The saturation field of a spin-½ Heisenberg strip with four sites, three triangles and one pendant spin per cell

Each cell n ∈ ℤ has spins aₙ, bₙ, cₙ and dₙ of length ½ (ħ = 1), and

H = H₀ − h Sᶻ_total, with H₀ = Σₙ [aₙ·bₙ + aₙ·cₙ + dₙ·aₙ₊₁ + aₙ·dₙ + cₙ·aₙ₊₁ + cₙ·dₙ + dₙ·cₙ₊₁].

Bracket h_sat, the least h at which the polarized state is a ground state.

Upper bounds are rounded up.

The polarized state has ⟨H₀⟩ = 1.75 per cell. A magnon (one spin lowered by a step) of momentum k costs an eigenvalue of h + T, where the Hermitian matrix T has

T_aa = −2.5, T_bb = −0.5, T_cc = −2, T_dd = −2, T_ab = 0.5, T_ac = 0.5 (1 + e^(−ik)), T_ad = 0.5 (1 + e^(−ik)), T_bc = 0, T_bd = 0, T_cd = 0.5 (1 + e^(−ik)).

With u = cos k, det(h + T) = h⁴ − 7h³ − 1.5uh² + 15.5h² + 0.5u²h + 5uh − 11.5h − 0.25u² − 2u + 2.25. This is h(h − 3)(h² − 4h + 2) at k = 0 and (h − 2)²(h² − 3h + 1) at k = π. Over all k, the largest root in h occurs at k ≈ 0.181π. Below it a magnon lowers the energy, so h_sat ≥ h₁ ≈ 3.42310.

For each spin let ν = ½ − Sᶻ and β = S⁺. Then, summing the quadratic form over sites, H = const + β†(h + T)β + V, with

V = Σₙ [ν(aₙ)ν(bₙ) + ν(aₙ)ν(cₙ) + ν(dₙ)ν(aₙ₊₁) + ν(aₙ)ν(dₙ) + ν(cₙ)ν(aₙ₊₁) + ν(cₙ)ν(dₙ) + ν(dₙ)ν(cₙ₊₁)].

Every part is nonnegative at h₁, so h_sat = h₁ exactly.

For comparison, H is the sum of the translates of

K = a₂·b₂ + a₂·c₂ + d₁·a₂ + a₂·d₂ + c₁·a₂ + (1/2) (c₁·d₁ + c₂·d₂) + d₁·c₂ − h[aᶻ₂ + bᶻ₂ + (1/2) (cᶻ₁ + cᶻ₂ + dᶻ₁ + dᶻ₂)],

whose polarized state lies below all its states with 1, 2, 3 and 4 magnons beyond h ≈ 3.61803, 2.876, 2.136 and 1.487 respectively (no larger number needs more than the highest of these), so h_sat ≤ 3.619. Adding to K the best terms that cancel between translates gives 3.42311.

With coupling g on dₙ·cₙ₊₁, the cluster d₁…c₃ confirms each h₁ as h_sat to 0.00001:

g | h₁ | reached at
−1 | 2 + √2 ≈ 3.4142 | k = 0
0.25 | 2 + √2 ≈ 3.4142 | k = 0
0.5 | 2 + √2 ≈ 3.4142 | k = 0
1.5 | 3.6372 | k ≈ 0.287π
2 | 4.0276 | k ≈ 0.234π
3 | 5 | k = 0